Testing whether energies add for a quartic single well

(a) A particle on the line has H = −d²/dx² + V with V = x⁴/4 + x³/2 + x/2 (ħ²/2m = 1). E₀ is its lowest energy. Let e₁ and e₂ be the corresponding energies with V replaced by V₁ = x⁴/8 + x/2 and by V₂ = x⁴/8 + x³/2. Prove or refute the claim E₀ ≥ e₁ + e₂.
(b) As in (a), with V = x⁴/4 + x³/2 + x and V₁ = x⁴/8 + x.
(c) As in (a), with V = x⁴/4 + x³/2 + 9x, V₁ = x⁴/8 + x³/2 and V₂ = x⁴/8 + 9x.

Bounds are rounded outwards (lower ones down, upper ones up). Percentages and bounds on e₁ + e₂ come from the rounded numbers as printed.

(a) Adding the two Hamiltonians counts the kinetic energy twice, so the claim is not automatic. For real W(x), integrating ‖ψ′ + Wψ‖² by parts gives H = A†A + U, with A = d/dx + W and U = V + W′ − W². As A†A ≥ 0, H ≥ inf U, and a number lies under U if the difference can be written with no negative term.

For V₁. Take ψ = φ = e^(−3(x + 1/2)²/8), so that ψ′/φ = −3x/4 − 3/8. Averaging over the normalized φ², x is Gaussian with mean −1/2 and variance 2/3, so ⟨x⟩ = −1/2, ⟨x²⟩ = 11/12 and ⟨x⁴⟩ = 115/48. Then
  kinetic = ⟨9x²/16 + 9x/16 + 9/64⟩ = 33/64 − 9/32 + 9/64 = 3/8
  potential = ⟨x⁴/8 + x/2⟩ = 115/384 − 1/4 = 19/384
and e₁ ≤ 3/8 + 19/384 = 163/384 < 0.43.

For V₂. Take ψ = φ = e^(−3(x + 8/3)²/4), so that ψ′/φ = −3x/2 − 4. Averaging over the normalized φ², x is Gaussian with mean −8/3 and variance 1/3, so ⟨x⟩ = −8/3, ⟨x²⟩ = 67/9, ⟨x³⟩ = −584/27 and ⟨x⁴⟩ = 5275/81. Then
  kinetic = ⟨9x²/4 + 12x + 16⟩ = 67/4 − 32 + 16 = 3/4
  potential = ⟨x⁴/8 + x³/2⟩ = 5275/648 − 292/27 = −1733/648
and e₂ ≤ 3/4 − 1733/648 = −1247/648 < −1.92.

For V. With W = ax², U = (1/4 − a²)x⁴ + x³/2 + (2a + 1/2)x, and inf U is largest near a = −0.179. For W = −x²/4,
  W′ = −x/2 and W² = x⁴/16
  U = 3x⁴/16 + x³/2
  U + 1 = 3x⁴/16 + x³/2 + 1 = (x + 2)²[(1/16)(x − 2)² + x²/8] ≥ 0
so E₀ ≥ −1.

So e₁ + e₂ ≤ −1.49 < −1.00 ≤ E₀, and the claim is true here. Numerically (uncertified) e₁ ≈ 0.402, e₂ ≈ −1.983 and E₀ ≈ −0.130, so the sum is off by 133% of the zero-point energy (1.09).

(b) For V₁. Take ψ = φ = e^(−(x + 1)²/2), so that ψ′/φ = −x − 1. Averaging over the normalized φ², x is Gaussian with mean −1 and variance 1/2, so ⟨x⟩ = −1, ⟨x²⟩ = 3/2 and ⟨x⁴⟩ = 19/4. Then
  kinetic = ⟨x² + 2x + 1⟩ = 3/2 − 2 + 1 = 1/2
  potential = ⟨x⁴/8 + x⟩ = 19/32 − 1 = −13/32
and e₁ ≤ 1/2 − 13/32 = 3/32 < 0.094.

For V₂. Take ψ = φ = e^(−3(x + 8/3)²/4), so that ψ′/φ = −3x/2 − 4. Averaging over the normalized φ², x is Gaussian with mean −8/3 and variance 1/3, so ⟨x⟩ = −8/3, ⟨x²⟩ = 67/9, ⟨x³⟩ = −584/27 and ⟨x⁴⟩ = 5275/81. Then
  kinetic = ⟨9x²/4 + 12x + 16⟩ = 67/4 − 32 + 16 = 3/4
  potential = ⟨x⁴/8 + x³/2⟩ = 5275/648 − 292/27 = −1733/648
and e₂ ≤ 3/4 − 1733/648 = −1247/648 < −1.924.

For V. With W = ax², U = (1/4 − a²)x⁴ + x³/2 + (2a + 1)x, and inf U is largest near a = −0.152. For W = −x²/6,
  W′ = −x/3 and W² = x⁴/36
  U = 2x⁴/9 + x³/2 + 2x/3
  U + 901/500 = 2x⁴/9 + x³/2 + 2x/3 + 901/500 = (2/9)(x² + 9x/8 − 3/2)² + (37/96)(x + 68/37)² + 11/55500 ≥ 0
so E₀ ≥ −901/500 = −1.802.

So e₁ + e₂ ≤ −1.830 < −1.802 ≤ E₀, and the claim is true here. Numerically (uncertified) e₁ ≈ 0.0541, e₂ ≈ −1.9833 and E₀ ≈ −0.7786, so the sum is off by 88% of the zero-point energy (1.31).

(c) For V₁. With W = kx² + bx + a, U = (1/8 − k²)x⁴ + (1/2 − 2bk)x³ − (2ak + b²)x² + (2k − 2ab)x + b − a², and inf U is largest near a = 1.01, b = −0.614 and k = −0.343. For W = −x²/3 − 17x/30 + 16/15,
  W′ = −2x/3 − 17/30 and W² = x⁴/9 + 17x³/45 − 39x²/100 − 272x/225 + 256/225
  U = x⁴/72 + 11x³/90 + 39x²/100 + 122x/225 − 767/450
  U + 2 = (x + 3)²[(1/72)(x + 7/5)² + 13/3150] + (1/3150)(x + 13/2)² ≥ 0
so e₁ ≥ −2.

For V₂. With W = kx² + bx + a, U = (1/8 − k²)x⁴ − 2bkx³ − (2ak + b²)x² + (−2ab + 2k + 9)x + b − a², and inf U is largest near a = 3.82, b = 0.753 and k = −0.287. For W = −17x²/60 + 23x/30 + 23/6,
  W′ = 23/30 − 17x/30 and W² = 289x⁴/3600 − 391x³/900 − 713x²/450 + 529x/90 + 529/36
  U = 161x⁴/3600 + 391x³/900 + 713x²/450 + 23x/9 − 2507/180
  U + 2783/180 = (x + 2)²[(23/540)(x + 3)² + 23x²/10800] ≥ 0
so e₂ ≥ −2783/180 > −15.47.

For V. Take ψ = φ = e^(−5(x + 13/5)²/4), so that ψ′/φ = −5x/2 − 13/2. Averaging over the normalized φ², x is Gaussian with mean −13/5 and variance 1/5, so ⟨x⟩ = −13/5, ⟨x²⟩ = 174/25, ⟨x³⟩ = −2392/125 and ⟨x⁴⟩ = 33706/625. Then
  kinetic = ⟨25x²/4 + 65x/2 + 169/4⟩ = 87/2 − 169/2 + 169/4 = 5/4
  potential = ⟨x⁴/4 + x³/2 + 9x⟩ = 16853/1250 − 1196/125 − 117/5 = −24357/1250
and E₀ ≤ 5/4 − 24357/1250 = −45589/2500 < −18.23.

So E₀ ≤ −18.23 < −17.47 ≤ e₁ + e₂, and the claim is false. Numerically (uncertified) e₁ ≈ −1.983, e₂ ≈ −15.447 and E₀ ≈ −18.253, so the sum is off by 32% of the zero-point energy (2.60).